Counting the levels of the smeared Cornell potential for bottom–charm mesons

In the continuum in three dimensions, H = −0.4∇² + V(r), in GeV and GeV⁻¹, for a reduced mass of 1.25, with V(r) = −0.6 erf(0.5r)/r + 0.18r. For E = 1.8, 1.5 and 1, limit the number N(ℓ) of levels below E with angular momentum ℓ, and the total Σ(2ℓ + 1)N(ℓ).

Limits and their constants are rounded outwards to the digits shown (lower ones down, upper ones up), before being turned into whole counts. The tables' limits and the percentages come from the printed numbers.

In t = ln r, N(ℓ) counts the levels of −d²/dt² − q below −λ², where λ = ℓ + ½ and q = r²(E − V)/0.4. At E = 1.8, q = 4.5r² − 0.45r³ + 1.5r erf(0.5r), which peaks at r ≈ 6.8 and vanishes at 10.3. As q ≤ 76.79 ≤ 9.5², only ℓ ≤ 8 can count (Hardy). Each nodal interval needs its own share of ∫q₊^p dt, where q₊ = max(q, 0) (Bargmann for p = 1, otherwise Glaser–Martin–Grosse–Thirring):
∫q₊ dt ≈ 88.552, times 1/2, gives N ≤ 44.28/λ
∫q₊² dt ≈ 4595.0, times 3/16, gives N ≤ 861.6/λ³
∫q₊⁴ dt ≈ 1.8690×10⁷, times 945/8192, gives N ≤ 2157000/λ⁷
Solvable wells in t, with y ∝ r^b, give both limits. Morse's c + A(2y − y²) has ⌈(√A − √(λ² − c))/|b| − ½⌉ levels. A negative count means none. Interval arithmetic proves:
(a) Aimed at ℓ = 0, y = (r/6.8)² allows q ≥ 76(2y − y²), so N ≥ ⌈3.858 − λ/2⌉.
(b) Aimed at ℓ = 0, y = (r/6.8)^(3/2) allows q ≤ 78(2y − y²), so N ≤ ⌈5.388 − 2λ/3⌉.
The table has the three integral limits that depend on λ, which are to be rounded down, and the lettered ones, which are to be rounded up. Then come the range that all the limits prove, and the true N from a validated node count.
ℓ | p=1 | p=2 | p=4 | (a) | (b) | proved | N
0 | 88.6 | 6900 | 277000000 | 3.60 | 5.06 | 4–6 | 5
1 | 29.6 | 256 | 127000 | 3.10 | 4.39 | 4–5 | 4
2 | 17.8 | 55.2 | 3540 | 2.60 | 3.73 | 3–4 | 4
3 | 12.7 | 20.1 | 336 | 2.10 | 3.06 | 3–4 | 3
4 | 9.84 | 9.46 | 57.8 | 1.60 | 2.39 | 2–3 | 2
5 | 8.06 | 5.18 | 14.2 | 1.10 | 1.73 | 2 | 2
6 | 6.82 | 3.14 | 4.41 | 0.60 | 1.06 | 1–2 | 1
7 | 5.91 | 2.05 | 1.62 | 0.10 | 0.39 | 1 | 1
8 | 5.21 | 1.41 | 0.68 | −0.40 | −0.27 | 0 | 0
The total, 126, is bracketed by 4 + 12 + 15 + 21 + 18 + 22 + 13 + 15 = 120 and 6 + 15 + 20 + 28 + 27 + 22 + 26 + 15 = 159. For ℓ ≤ 8, Bargmann alone allows 751, and all the integrals 534. Numerically, as λ rises from ½, N drops at λ ≈ 0.85, 2.70, 4.48, 6.21 and 7.92. These have Σλ ≈ 22.16 and Σλ³ ≈ 846.5, which are 50% and 98% of their Lieb–Thirring limits, 44.28 and 861.6.

At E = 1.5, q = 0.15r(25r − 3r² + 10 erf(0.5r)), which peaks at r ≈ 5.7 and vanishes at 8.72. As q ≤ 47.06 ≤ 7.5², only ℓ ≤ 6 can count. The integrals are about 54.501, 1736.9 and 2657000, so N ≤ 27.26/λ, 325.7/λ³ and 306600/λ⁷.
(a) Aimed at ℓ = 0, y = (r/5.7)² allows q ≥ 47(2y − y²), so N ≥ ⌈2.927 − λ/2⌉.
(b) Aimed at ℓ = 0, y = (r/5.7)^(3/2) allows q ≤ 48(2y − y²), so N ≤ ⌈4.119 − 2λ/3⌉.
ℓ | p=1 | p=2 | p=4 | (a) | (b) | proved | N
0 | 54.6 | 2610 | 39300000 | 2.67 | 3.79 | 3–4 | 4
1 | 18.2 | 96.6 | 18000 | 2.17 | 3.12 | 3–4 | 3
2 | 10.91 | 20.9 | 503 | 1.67 | 2.46 | 2–3 | 3
3 | 7.79 | 7.60 | 47.7 | 1.17 | 1.79 | 2 | 2
4 | 6.06 | 3.58 | 8.21 | 0.67 | 1.12 | 1–2 | 1
5 | 4.96 | 1.96 | 2.02 | 0.17 | 0.46 | 1 | 1
6 | 4.20 | 1.19 | 0.63 | −0.33 | −0.21 | 0 | 0
The total, 62, is bracketed by 3 + 9 + 10 + 14 + 9 + 11 = 56 and 4 + 12 + 15 + 14 + 18 + 11 = 74.

At E = 1, q = 2.5r² − 0.45r³ + 1.5r erf(0.5r), which peaks at r ≈ 4.0 and vanishes at 6.10. As q ≤ 17.18 ≤ 4.5², only ℓ ≤ 3 can count. The integrals are about 19.923, 232.642 and 47586, so N ≤ 9.962/λ, 43.63/λ³ and 5490/λ⁷.
(a) Aimed at ℓ = 0, y = (r/4)² allows q ≥ 17(2y − y²), so N ≥ ⌈1.561 − λ/2⌉.
(b) Aimed at ℓ = 0, y = (r/4)^(3/2) allows q ≤ 18(2y − y²), so N ≤ ⌈2.329 − 2λ/3⌉.
ℓ | p=1 | p=2 | p=4 | (a) | (b) | proved | N
0 | 19.93 | 350 | 703000 | 1.31 | 1.996 | 2 | 2
1 | 6.65 | 12.93 | 322 | 0.81 | 1.33 | 1–2 | 2
2 | 3.99 | 2.80 | 8.995 | 0.31 | 0.67 | 1 | 1
3 | 2.85 | 1.02 | 0.86 | −0.19 | −0.004 | 0 | 0
The total, 13, is bracketed by 2 + 3 + 5 = 10 and 2 + 6 + 5 = 13.